Handy–Bessis bounds for the well x⁴ + 0.5x² + 6x

A particle on the whole line has H = p² + V, with V = x⁴ + 0.5x² + 6x and ħ = 2m = 1. Bound the lowest level, E₀.

Bounds, including derived ones, are rounded outwards (lower ones down, upper ones up). Widths come from the printed numbers.

The lowest state has no node, so μₜ = ∫xᵗψ dx are the moments of a positive measure. For a test function h, (H − E)h = R with
  R = −h″ + (x⁴ + 0.5x² + 6x − E)h.
At E = E₀, ∫Rψ dx = 0. Taking h = xᵗ gives
  μₜ₊₄ + 0.5μₜ₊₂ + 6μₜ₊₁ − Eμₜ − t(t − 1)μₜ₋₂ = 0
With μ₀ = 1, in terms of E, μ₁, μ₂ and μ₃,
  μ₄ = E − 6μ₁ − 0.5μ₂
  μ₅ = Eμ₁ − 6μ₂ − 0.5μ₃
  μ₆ = 2 − 0.5E + 3μ₁ + 0.25μ₂ + Eμ₂ − 6μ₃
  μ₇ = −6E + 42μ₁ − 0.5Eμ₁ + 6μ₂ + 0.25μ₃ + Eμ₃

Their Hankel matrix must be positive. For instance,
  μ₂μ₄ − μ₃² = Eμ₂ − 6μ₁μ₂ − 0.5μ₂² − μ₃² ≥ 0
  μ₄μ₆ − μ₅² = 2E − 0.5E² − 12μ₁ + 6Eμ₁ − μ₂ + 0.5Eμ₂ + E²μ₂ − 6Eμ₃ − 18μ₁² − E²μ₁² − 3μ₁μ₂ + 6Eμ₁μ₂ + 36μ₁μ₃ + Eμ₁μ₃ − 36.125μ₂² − 0.5Eμ₂² − 3μ₂μ₃ − 0.25μ₃² ≥ 0
Where that fails, some h has R > 0, which the integral above forbids at E₀. At E = −3.5,
  h = x⁴ + 4x³ + 2x² − 3x + 5
  h″ = 12x² + 24x + 4
  R = x⁸ + 4x⁷ + 2.5x⁶ + 5x⁵ + 33.5x⁴ + 24.5x³ − 20.5x² − 4.5x + 13.5
R is positive, with minimum 0.78 at x ≈ −1.07. As h > 0 too, the local energy E + R/h exceeds E, and E₀ > −3.5 (Barta).
At E = 0,
  h = x⁶ + 6x⁵ + 6x⁴ − 14x³ − 5x² + 28x − 3
  h″ = 30x⁴ + 120x³ + 72x² − 84x − 10
  R = x¹⁰ + 6x⁹ + 6.5x⁸ − 5x⁷ + 34x⁶ + 57x⁵ − 119.5x⁴ − 136x³ + 94.5x² + 66x + 10
R is positive, with minimum 1.0 at x ≈ −0.256. Here h changes sign at x ≈ −1.96 and 0.110. Kept only where h < 0, so that hR < 0, the test function is a trial state of energy below E, so E₀ < 0.
The table has the best bounds found as more moments are used, each with an exactly checked h. Diagonalization guides the search for E. The interval's width is relative to the first excitation energy, E₁ − E₀ ≈ 4.71.

moments up to | matrix size | E₀ | width | seconds
x⁴ | 3 | ≥ −4.6 | — | 0.02
x⁶ | 4 | ≥ −4.6 | — | 0.02
x⁸ | 5 | ≥ −3.1 | — | 0.02
x¹⁰ | 6 | [−2.8, −0.3] | 0.53 | 0.03
x¹² | 7 | [−2.40, −1.4] | 0.21 | 0.04
x¹⁴ | 8 | [−2.06, −1.62] | 0.093 | 0.04
x¹⁶ | 9 | [−2.05, −1.888] | 0.034 | 0.05
x²⁰ | 11 | [−1.950, −1.923] | 0.0057 | 0.07
x²⁴ | 13 | [−1.9365, −1.9327] | 8.1×10⁻⁴ | 0.1
x²⁸ | 15 | [−1.93556, −1.93505] | 1.1×10⁻⁴ | 0.1
x³² | 17 | [−1.935425, −1.935358] | 1.4×10⁻⁵ | 0.2
x⁴⁰ | 21 | [−1.93538326, −1.9353821] | 2.5×10⁻⁷ | 0.4

Any positive factor may multiply both the measure and the test function, which changes the recursion. With moments up to x¹⁴, and factors scaled to the diagonalized state's size:

factor | E₀ | width
exp(−0.1x²) | [−2.01, −1.71] | 0.064
exp(−0.3x²) | [−2.00, −1.85] | 0.032
exp(−0.6x²) | [−1.978, −1.921] | 0.012

With the factor exp(−0.6x²),
  R = −h″ + 2.4xh′ + (x⁴ − 0.94x² + 6x + 1.2 − E)h
  μₜ₊₄ − 0.94μₜ₊₂ + 6μₜ₊₁ + [1.2(2t + 1) − E]μₜ − t(t − 1)μₜ₋₂ = 0
At E = −2,
  h = x⁸ − 6x⁶ + 7x⁵ + 4x⁴ − 20x³ + 43x² − 51x + 28.5
  h′ = 8x⁷ − 36x⁵ + 35x⁴ + 16x³ − 60x² + 86x − 51
  h″ = 56x⁶ − 180x⁴ + 140x³ + 48x² − 120x + 86
  R = x¹² − 6.94x¹⁰ + 13x⁹ + 32.04x⁸ − 62.58x⁷ − 80.36x⁶ + 98.2x⁵ + 99.28x⁴ − 42.06x³ − 36.79x² + 5.4x + 5.2
R is positive, with minimum 0.56 at x ≈ −1.14. Also h > 0, so E₀ > −2.
At E = −1,
  h = x⁴ + x³ − 2x² + 2x − 0.3
  h′ = 4x³ + 3x² − 4x + 2
  h″ = 12x² + 6x − 4
  R = x⁸ + x⁷ − 2.94x⁶ + 7.06x⁵ + 19.38x⁴ − 4.48x³ − 13.718x² + 1.4x + 3.34
R is positive, with minimum 0.26 at x ≈ −0.672. Here h changes sign at x ≈ −2.28 and 0.179, so E₀ < −1.

moments up to | E₀ with this factor | width | seconds
x⁴ | ≥ −5.4 | — | 0.01
x⁶ | [−2.9, 3.1] | 1.3 | 0.02
x⁸ | [−2.9, −1.3] | 0.34 | 0.02
x¹⁰ | [−2.22, −1.60] | 0.13 | 0.03
x¹² | [−1.981, −1.78] | 0.043 | 0.03
x¹⁴ | [−1.978, −1.921] | 0.012 | 0.04
x¹⁶ | [−1.944, −1.926] | 0.0038 | 0.06
x²⁰ | [−1.9366, −1.93507] | 3.2×10⁻⁴ | 0.08
x²⁴ | [−1.935426, −1.93530] | 2.7×10⁻⁵ | 0.1
x²⁸ | [−1.9353859, −1.935375] | 2.3×10⁻⁶ | 0.2
x³² | [−1.9353834, −1.93538257] | 1.8×10⁻⁷ | 0.2

Together, these bounds put E₀ in [−1.93538326, −1.93538257]. E₀ is concave in the coefficient of x⁴ in V, with slope ⟨x⁴⟩. The same method gives E₀ ≥ −2.0242702 at 0.95 and E₀ ≥ −1.8515272 at 1.05. The chords to E₀ ≤ −1.93538257 at 1 put ⟨x⁴⟩ in [1.67, 1.78], and diagonalization gives 1.73.

Perturbation theory about the oscillator 1.44x², whose lowest state is exp(−0.6x²), multiplies that state by 1 + h₁ + h₂ + …, with
  h₁ = (−1200x − 31x² − 50x⁴)/480
  h₂ = (4116000x + 13481290x² + 1869600x³ + 211399x⁴ + 1080000x⁵ + 77900x⁶ + 22500x⁸)/4147200
Its partial sums, of the terms as rounded, compare with the best bounds on E₀ as follows.

order | energy term | sum | (sum − nearer bound)/(E₁ − E₀)
0 and 1 | 319/240 ≈ 1.33 | 1.33 | 0.69
2 | ≈ −6.50 | −5.17 | −0.69
3 | ≈ 7.32 | 2.15 | 0.87
4 | ≈ −19.15 | −17.00 | −3.2
5 | ≈ 87.17 | 70.17 | 15

Let E* be the lowest level for V = x⁴ + 0.25x² + 6x. With test functions exp(−0.6x²) h,
  R = −h″ + 2.4xh′ + (x⁴ − 1.19x² + 6x + 1.2 − E)h
  μₜ₊₄ − 1.19μₜ₊₂ + 6μₜ₊₁ + [1.2(2t + 1) − E]μₜ − t(t − 1)μₜ₋₂ = 0
  μ₄ = −1.2 + E − 6μ₁ + 1.19μ₂
  μ₅ = −3.6μ₁ + Eμ₁ − 6μ₂ + 1.19μ₃
  μ₆ = (5720 + 11900E − 71400μ₁ − 45839μ₂ + 10000Eμ₂ − 60000μ₃)/10000
At E = −3.5,
  h = x² − x + 0.8
  h′ = 2x − 1
  h″ = 2
  R = x⁶ − x⁵ − 0.39x⁴ + 7.19x³ + 2.548x² − 2.3x + 1.76
R is positive, with minimum 0.43 at x ≈ −1.20. Also h > 0, so E* > −3.5.
At E = −1.2,
  h = x⁴ + x³ − 2x² + 2x − 0.4
  h′ = 4x³ + 3x² − 4x + 2
  h″ = 12x² + 6x − 4
  R = x⁸ + x⁷ − 3.19x⁶ + 6.81x⁵ + 19.98x⁴ − 4.78x³ − 13.924x² + 1.2x + 3.04
R is positive, with minimum 0.21 at x ≈ −0.643. Here h changes sign at x ≈ −2.29 and 0.254, so E* < −1.2.
Moments up to x³² put E* in [−2.1991136, −2.19911253], and E* − E₀ in [−0.26373103, −0.26372927].